Inner projections for two charged anyons with statistics parameter 1/2 in a trap, with truncated Coulomb repulsion

Two anyons in a plane gain the phase exp(iπα), α = 1/2, on exchange, and their wavefunction vanishes at contact. They have H = ½(p₁² + p₂² + r₁² + r₂²) + V in oscillator units, with V = 10/(1 + r) at distance r. E is the lowest level with relative angular momentum α and an unexcited centre of mass.

Bounds are rounded outwards (lower ones down, upper ones up). Gaps come from the printed numbers.

Write the state as f(r) times the free r^(1/2) exp(−r²/4). On f, H = 5/2 + K + V, and means ⟨…⟩ have the weight r² exp(−r²/2). Here Krᵏ = k rᵏ − k(k + 1) rᵏ⁻², so Kr² = −6 + 2r² and Kr³ = −12r + 3r³. Its levels are 0, 2, 4, 6, … ⟨Krᵏ⟩ = 0 and ⟨r⟩ = μ = 2√(2/π) ≈ 1.595769 give ⟨r²⟩ = 3, ⟨r³⟩ = 4μ, ⟨r⁴⟩ = 15, ⟨r⁵⟩ = 24μ, ⟨r⁶⟩ = 105 and ⟨r⁷⟩ = 192μ.

Schwarz's inequality gives V ≥ |g⟩⟨g|/⟨g²/V⟩ for any g. Choosing g = (K − ε)f makes this weaker repulsion solvable: it lifts as many of K's levels above ε as the quadratic form G = ⟨fg⟩ + ⟨g²/V⟩ has negative directions. Try f = 1, with Kf = 0 and 1/V = (1 + r)/10:
⟨(1 + r)f²⟩ = ⟨1 + r⟩ = 1 + μ.
So G ≈ 0.25958ε² − ε, negative from 0 to 3.852. K's next level is 2, so this proves only E − 5/2 ≥ 2.

At ε = 3.634, two levels must be lifted:
f = 1 − 0.18r² − 0.021r³
g = −2.554 + 0.252r + 0.29412r² + 0.013314r³
⟨fg⟩ ≈ −0.9837
⟨g²/V⟩ ≈ 0.5394;
f = 1 + 0.59r² + 0.0064r³
g = −7.174 − 0.0768r − 0.96406r² − 0.0040576r³
⟨fg⟩ ≈ ⟨−7.174 − 0.0768r − 5.19672r² − 0.0952832r³ − 0.5692869r⁴ − 0.008563968r⁵ − 0.00002596864r⁶⟩ ≈ −32.3649
⟨g²/V⟩ ≈ ⟨5.146628 + 5.25682r + 1.494016r² + 1.404453r³ + 0.1136333r⁴ + 0.09378585r⁵ + 0.0007840004r⁶ + 1.646412×10⁻⁶r⁷⟩ ≈ 32.3613.
G ≈ [[−0.4443, 0.00101], [0.00101, −0.0036]] is negative definite, so E − 5/2 ≥ 3.634. Bazley's projection on 1, 2, 4, 8 and 16 of K's eigenfunctions gives 2.000, 3.63435, 3.63454, 3.63474 and 3.634850.

Building f from the first n of 1, r², r³, …, with Rayleigh–Ritz in the same, encloses E − 5/2. Gaps are relative to V's shift of this level, about 3.63.
n | lower | upper | gap | time
2 | 3.6343 | 3.6360 | 0.047% | 6 ms
3 | 3.6343 | 3.6355 | 0.033% | 9 ms
4 | 3.63473 | 3.63498 | 0.0069% | 10 ms
6 | 3.634878 | 3.634898 | 0.00055% | 20 ms
8 | 3.6348927 | 3.6348945 | 5.0×10⁻⁵% | 40 ms
12 | 3.634894207 | 3.634894221 | 3.9×10⁻⁷% | 70 ms
So 6.134894207 ≤ E ≤ 6.134894221.